He₂³⁺ at a bond length of 2, lowest πg state: a lower bound from the local energy, built term by term

An electron moves around two fixed nuclei on the z axis: A, of charge 2, at z = −1, and B, of charge 2, at z = 1. Its distances are a from A and b from B. E is the lowest level with angular momentum 1 about the z axis that is odd in z. In atomic units, without the constant Coulomb energy between A and B,
  H = −∇²/2 + V, with V = −2/a − 2/b.
A large variational calculation gives E ≈ −0.923814 (computed), and the continuum for this symmetry starts at 0. The task is to prove a lower bound without a basis set.

The configurations are |a − b| ≤ 2 ≤ a + b. Let c = (a² + b² − 4)/(2ab), the cosine of the angle between the directions to A and B. Also z = (a² − b²)/4. The lowest state is unique and has no nodes beyond those that its symmetry forces, so it is χ times a function of a and b that is symmetric in a and b, where χ = (x + iy)z. As ∇²χ = 0, ∇²(χf) = χΔf, where Δf = ∇²f + 2∇χ·∇f/χ. Then
  |∇a|² = 1, |∇b|² = 1, ∇a·∇b = c, Δa = 2/(az) + 6/a, Δb = 6/b − 2/(bz).

The local energy of φ = χ exp(−S) is
  W = Hφ/φ = V + ΔS/2 − |∇S|²/2.
For any state ψ of this form, integration by parts gives ⟨ψ|H − W|ψ⟩ = ∫|∇ψ − ψ∇φ/φ|²/2 ≥ 0, so E ≥ inf W (Barta's inequality). Here S must be finite inside the region. It may have cusps, but no kink across a surface, which would add a delta function to W. W is concave in the coefficients of S, so optimizing them is a convex problem with one constraint for each configuration, and only a few constraints are active. Adding a multiple of f to S changes W at the rate Δf/2 − ∇S·∇f. It can raise the best bound by at most its coefficient times the sum of these rates, weighted by the active constraints' Lagrange multipliers. Limits are for ε → 0⁺. Where W diverges, the constraint is that its leading coefficient is not negative, and the rates are those of that coefficient. The rates use the printed coefficients. Multipliers and optimized values are only computed. The multipliers add up to 1, apart from those where W diverges, and negligible ones are left out. “Proved” means that W ≥ the bound, with its denominators cleared, was verified rigorously for all configurations by Bernstein subdivision. Proved bounds are rounded down, and the gaps and their percentages come from the bounds and E as printed.

Start with S = α(a + b), for which
  W = α/(az) − α/(bz) + (3α − 2)/a + (3α − 2)/b − α² − α²c.
With α = 1, E ≥ −2 is proved, which leaves a gap of 1.1 to the computed E.
At the optimum, the active constraints are:
  (1) a = 1/ε + 2, b = 1/ε (far away, on the axis, on the side of B): W → −2α², multiplier 1
  (2) a = 2 + ε, b = ε (at B): εW → 2α − 2, multiplier 2

Each new term comes from a scan of simple ones, with constants sized from the variational wave function. Every candidate in turn is added, with all the coefficients roughly optimized, and one is picked by how much of the gap it closes, with a penalty for a long Δf. The other candidates shown are sampled afterwards, favouring those that gain, but leaving out any that beat it or nearly tie. Pairs of the candidates shown are tried too, though some may be skipped. A pair is kept only if it looks clearly better than those tried that include the term picked and have no tiny coefficient. The search also tries dropping a term that it added earlier, or changing any constant in it. These tries are reported only when they are adopted.

Round 1. About 35 candidates are tried for a term βf, including these:
  f = ln(2 + a + b), Δf = 2/(az(2 + a + b)) − 2/(bz(2 + a + b)) + 6/(a(2 + a + b)) + 6/(b(2 + a + b)) − 2(1 + c)/(2 + a + b)².
  f = 1/(a + b), Δf = −4/(ab(a + b)).
  f = a/(10 + a) + b/(10 + b), Δf = 2/(az(10 + a)) + 6/(a(10 + a)) − 2/(z(10 + a)²) − 8/(10 + a)² + 2a/(10 + a)³ − 2/(bz(10 + b)) + 6/(b(10 + b)) + 2/(z(10 + b)²) − 8/(10 + b)² + 2b/(10 + b)³.
  f = ln(3 + ab), Δf = −(36 − 21a² + 8ab − 21b² − 5a³b − 5ab³)/(ab(3 + ab)²).
  f = ln(3 + a²) + ln(3 + b²), Δf = 4/(z(3 + a²)) + 14/(3 + a²) − 4a²/(3 + a²)² − 4/(z(3 + b²)) + 14/(3 + b²) − 4b²/(3 + b²)².
  f = (a − b)⁴, Δf = 4(20 − 9a² + 18ab − 9b²)(a − b)²/(ab).
With all the coefficients optimized again:
  f | rates at (1), (2) | weighted sum | best β | bound
  ln(2 + a + b) | 0, 0.5 | 1 | 1.8 | −1.10
  1/(a + b) | 0, −0.5 | −1 | −1.6 | −1.11
  a/(10 + a) + b/(10 + b) | 0, 0.2 | 0.4 | 7.9 | −1.02
  ln(3 + ab) | 0, 1.3 | 2.6 | 0.54 | −1.13
  ln(3 + a²) + ln(3 + b²) | 0, 0 | 0 | no gain (meaning under about 1% of what is left to gain)
  (a − b)⁴ | 0, −64 | −130 | −0.0083 | −1.43
Keep a/(10 + a) + b/(10 + b), so that S = α(a + b) + β(a/(10 + a) + b/(10 + b)).
With β = 8 and α = 0.2, E ≥ −1.018 is proved, which leaves a gap of 0.094.
At the optimum, the active constraints are:
  (1) a = 3.38, b = 1.38 (on the axis, on the side of B): multiplier 1
  (2) a = 2 + ε, b = ε (at B): εW → 2α + β/5 − 2, multiplier 0.027

Round 2. About 35 candidates are tried for a term γf, including these:
  f = ln(20 + a² + b²), Δf = 4(144 + 5a² + 5b²)/(20 + a² + b²)².
  f = (a − b)²/(5 + (a − b)²), Δf = 30(20 − 13a² + 26ab − 13b² − a⁴ + 4a³b − 6a²b² + 4ab³ − b⁴)/(ab(5 + a² − 2ab + b²)³).
  f = ab/(20 + ab), Δf = −20(240 − 140a² + 4ab − 140b² − 3a³b − 3ab³)/(ab(20 + ab)³).
  f = ln(20 + ab), Δf = −(240 − 140a² + 8ab − 140b² − 5a³b − 5ab³)/(ab(20 + ab)²).
With all the coefficients optimized again:
  f | rates at (1), (2) | weighted sum | best γ | bound
  ln(20 + a² + b²) | −0.039, 0 | −0.039 | −1.6 | −0.972
  (a − b)²/(5 + (a − b)²) | −0.21, −0.49 | −0.22 | −0.067 | −1.007
  ab/(20 + ab) | 0.027, 0.2 | 0.032 | 0.50 | −1.007
  ln(20 + ab) | 0.052, 0.2 | 0.057 | 0.49 | −0.999
Some of their pairs, including the one that looked best, as γf + δg:
  f | g | best γ, δ | bound
  ln(20 + a² + b²) | ab/(20 + ab) | −1.6, −0.19 | −0.971
  (a − b)²/(5 + (a − b)²) | ab/(20 + ab) | −0.019, 0.34 | −1.006
  ab/(20 + ab) | ln(20 + ab) | −4.8, 4.1 | −0.939
  ln(20 + a² + b²) | (a − b)²/(5 + (a − b)²) | −1.7, 0.040 | −0.968
Keep ab/(20 + ab) and ln(20 + ab), so that S = α(a + b) + β(a/(10 + a) + b/(10 + b)) + γab/(20 + ab) + δ ln(20 + ab).
With δ = 4.2, γ = −4.9, β = 11.5 and α = −0.05, E ≥ −0.939 is proved, which leaves a gap of 0.015.
At the optimum, the active constraints are:
  (1) a = 3.25, b = 1.25 (on the axis, on the side of B): multiplier 0.38
  (2) a = 2.23, b = 2.23 (in the midplane): multiplier 0.37
  (3) a = 5.7, b = 3.7 (on the axis, on the side of B): multiplier 0.2
  (4) a = 1, b = 1 (between A and B, in the midplane): W = 4α + 380β/1331 + 20γ/441 + δ/21 − 4, multiplier 0.05

Round 3. About 25 candidates are tried for a term ηf, including these:
  f = 1/(a + b).
  f = b/(3 + a) + a/(3 + b), Δf = −2/(bz(3 + a)) + 6/(b(3 + a)) − 2b/(az(3 + a)²) − 6b/(a(3 + a)²) − 2c/(3 + a)² + 2b/(3 + a)³ + 2/(az(3 + b)) + 6/(a(3 + b)) + 2a/(bz(3 + b)²) − 6a/(b(3 + b)²) − 2c/(3 + b)² + 2a/(3 + b)³.
  f = (a − b)⁴.
  f = a²/(30 + a²) + b²/(30 + b²), Δf = 4/(z(30 + a²)) + 14/(30 + a²) − 4a²/(z(30 + a²)²) − 22a²/(30 + a²)² + 8a⁴/(30 + a²)³ − 4/(z(30 + b²)) + 14/(30 + b²) + 4b²/(z(30 + b²)²) − 22b²/(30 + b²)² + 8b⁴/(30 + b²)³.
  f = ln(10 + a²) + ln(10 + b²), Δf = 4/(z(10 + a²)) + 14/(10 + a²) − 4a²/(10 + a²)² − 4/(z(10 + b²)) + 14/(10 + b²) − 4b²/(10 + b²)².
  f = ln(3 + ab).
With all the coefficients optimized again:
  f | rates at (1), (2), (3), (4) | weighted sum | best η | bound
  1/(a + b) | 0.038, 0.029, 0.021, −1 | −0.021 | −0.42 | −0.9323
  b/(3 + a) + a/(3 + b) | −0.13, 0.044, −0.087, 1.2 | 0.0095 | 0.33 | −0.9355
  (a − b)⁴ | −32, 0, −6.1, 0 | −13 | −0.00054 | −0.9378
  a²/(30 + a²) + b²/(30 + b²) | 0.015, 0.044, −0.16, 0.41 | 0.010 | 0.47 | −0.9354
  ln(10 + a²) + ln(10 + b²) | 0.047, 0.10, −0.44, 1.2 | 0.027 | 0.15 | −0.9358
  ln(3 + ab) | 0.12, −0.063, −0.31, 0.25 | −0.027 | −0.12 | −0.9353
Keep 1/(a + b), so that S = α(a + b) + β(a/(10 + a) + b/(10 + b)) + γab/(20 + ab) + δ ln(20 + ab) + η/(a + b).
With η = −0.4, δ = 3.5, γ = −3.14, β = 8.42 and α = 0.06, E ≥ −0.9327 is proved, which leaves a gap of 0.0089.
At the optimum, the active constraints are:
  (1) a = 5, b = 3 (on the axis, on the side of B): multiplier 0.34
  (2) a = 3.25, b = 1.25 (on the axis, on the side of B): multiplier 0.34
  (3) a = 1.76, b = 1.76 (in the midplane): multiplier 0.3
  (4) a = 1, b = 1 (between A and B, in the midplane): W = 4α + 380β/1331 + 20γ/441 + δ/21 − η − 4, multiplier 0.02

Round 4. About 25 candidates are tried for a term ζf, including these:
  f = (a − b)², Δf = 4a/(bz) − 4b/(az) + 28 − 12a/b − 12b/a − 4c.
  f = (a − b)⁴.
  f = ln(10 + a²) + ln(10 + b²).
  f = b/(3 + a) + a/(3 + b).
  f = ln(20 + a² + b²).
  f = b/(1 + a) + a/(1 + b), Δf = −2/(bz(1 + a)) + 6/(b(1 + a)) − 2b/(az(1 + a)²) − 6b/(a(1 + a)²) − 2c/(1 + a)² + 2b/(1 + a)³ + 2/(az(1 + b)) + 6/(a(1 + b)) + 2a/(bz(1 + b)²) − 6a/(b(1 + b)²) − 2c/(1 + b)² + 2a/(1 + b)³.
With all the coefficients optimized again:
  f | rates at (1), (2), (3), (4) | weighted sum | best ζ | bound
  (a − b)² | −1.1, −3.9, 3.9, 12 | −0.29 | −0.032 | −0.9244
  (a − b)⁴ | −8.5, −32, 0, 0 | −14 | −0.00081 | −0.9311
  ln(10 + a²) + ln(10 + b²) | −0.37, 0.056, 0.40, 1.2 | 0.037 | 0.23 | −0.9277
  b/(3 + a) + a/(3 + b) | −0.097, −0.13, 0.21, 1.2 | 0.0098 | 0.44 | −0.9303
  ln(20 + a² + b²) | −0.198, −0.0155, 0.233, 0.636 | 0.010 | 0.88 | −0.9285
  b/(1 + a) + a/(1 + b) | −0.053, −0.34, 0.48, 3.3 | 0.076 | 0.023 | −0.9309
Keep (a − b)², so that S = α(a + b) + β(a/(10 + a) + b/(10 + b)) + γab/(20 + ab) + δ ln(20 + ab) + η/(a + b) + ζ(a − b)².
With ζ = −0.0316, η = −0.61, δ = 0.12, γ = −0.32, β = 1.067 and α = 0.64292, E ≥ −0.92437 is proved, which leaves a gap of 0.00056.
At the optimum, the active constraints are:
  (1) a = 3.15, b = 1.78 (on the side of B): multiplier 0.66
  (2) a = 5.2, b = 3.8 (on the side of B): multiplier 0.19
  (3) a = 2.06, b = 0.78 (on the side of B): multiplier 0.15

Round 5. About 20 candidates are tried for a term κf, including these:
  f = ln(20 + a² + b²).
  f = ab/(10 + ab), Δf = −10(120 − 70a² + 4ab − 70b² − 3a³b − 3ab³)/(ab(10 + ab)³).
  f = (a − b)⁴.
  f = b/(1 + a) + a/(1 + b).
The rates are left out, because not all their weighted sums are reliable.
With all the coefficients optimized again:
  f | best κ | bound
  ln(20 + a² + b²) | 0.014 | −0.92435
  ab/(10 + ab) | −0.055 | −0.92430
  (a − b)⁴ | 0.000096 | −0.92405
  b/(1 + a) + a/(1 + b) | 0.0043 | −0.92431
Keep (a − b)⁴, so that S = α(a + b) + β(a/(10 + a) + b/(10 + b)) + γab/(20 + ab) + δ ln(20 + ab) + η/(a + b) + ζ(a − b)² + κ(a − b)⁴.
With κ = 0.000096, ζ = −0.0325, η = −0.62, δ = 0.05, γ = −0.2498, β = 0.905 and α = 0.6544, E ≥ −0.92407 is proved, which leaves a gap of 0.00026.

In all, S = 0.6544(a + b) + 0.905(a/(10 + a) + b/(10 + b)) − 0.2498ab/(20 + ab) + 0.05 ln(20 + ab) − 0.62/(a + b) − 0.0325(a − b)² + 0.000096(a − b)⁴
gives E ≥ −0.92407. The gap is 0.024% of the first one, and 0.028% of the binding energy. Optimized, all the terms give −0.92405, and leaving out one that was added earlier would give:
  without a/(10 + a) + b/(10 + b): −0.9266
  without ab/(20 + ab): −0.92457
  without ln(20 + ab): −0.92409
  without 1/(a + b): −0.9368
  without (a − b)²: −0.9311